Proving the ground-state spin of a seven-site cluster with 16 bonds as the repulsion varies

The seven sites have one orbital each, and the 16 bonds are 1–2–…–7, 1–4, 1–5, 1–7, 2–4, 2–5, 2–7, 3–5, 3–7, 4–7 and 5–7. The Hamiltonian is H = −t Σ hᵢⱼ + U Σ nᵢ↑nᵢ↓, where hᵢⱼ = Σσ (c†ᵢσ cⱼσ + h.c.) hops along a bond. Here t = 1, so energies are in units of t.

E(S) is the finite model's lowest energy with eight electrons and total spin S. Which spin is lowest at each point of 6 ≤ U ≤ 16?

Lower bounds are rounded down, intervals where the spin is proved are rounded inwards, and those that contain a crossing outwards. Percentages come from the printed intervals.

The one-electron levels are −4.860, −0.574, 0, 1 (twice), 1.434 and 2, so eight free electrons leave an open shell, with two in the two orbitals at 1. Values on a grid prove nothing in between, but each E is a minimum of functions linear in U, and so is concave. It therefore lies above the chord through any two lower bounds, between their points, and below the straight line ⟨H(U)⟩ of any one trial state, whose slope is that state's number of doubly occupied sites. The lower bounds below come from verified Cholesky factorizations (the numbers of multiplets are 588 for S = 1 and 140 for S = 2; 0.5 s in all), and the lines from the lowest state at each point, rounded upwards.

U | E(1) ≥ | line above E(1) | E(2) ≥ | line above E(2) | other spins ≥
6 | 0.3270 | −6.8239 + 1.1919U | 0.5615 | −6.0647 + 1.1044U | 0.6050
9.8 | 4.6129 | −6.017 + 1.0847U | 4.6138 | −5.5959 + 1.0419U | 4.9404
10 | 4.8296 | −5.9876 + 1.0818U | 4.8220 | −5.58 + 1.0403U | 5.1404
16 | 11.1490 | −5.4043 + 1.0346U | 10.9739 | −5.2804 + 1.0159U | 11.1404

The lines above E(2) from U = 10 and 16 meet at U ≈ 12.2787, at a height of 7.1935. The nearest rival chord, under E(1), is at 7.2296 there and clears both ends too, so S = 2 on that whole interval. Between U = 10 and 9.8, the chord under E(1) minus the line −5.58 + 1.0403U above E(2) goes from 0.0066 to −0.00204, which gives S = 2 from 10 down to 9.848. The points were chosen one at a time, each near the middle of a long stretch that was still open. Using every interval's chords and the lines from its two ends, they decide this much:

point added | proved | share of the range left open
6 and 16 | S = 1 on (6, 7.55); S = 2 on (13.37, 16) | 58%
10 | S = 1 on (6, 9.49); S = 2 on (9.93, 16) | 4.4%
9.8 | S = 1 on (6, 9.816); S = 2 on (9.844, 16) | 0.28%

The triplet and the quintet cross somewhere in 9.816 ≤ U ≤ 9.844. At U = 9.8 their lines' slopes are 1.0847 and 1.0419, so raising U favours the quintet.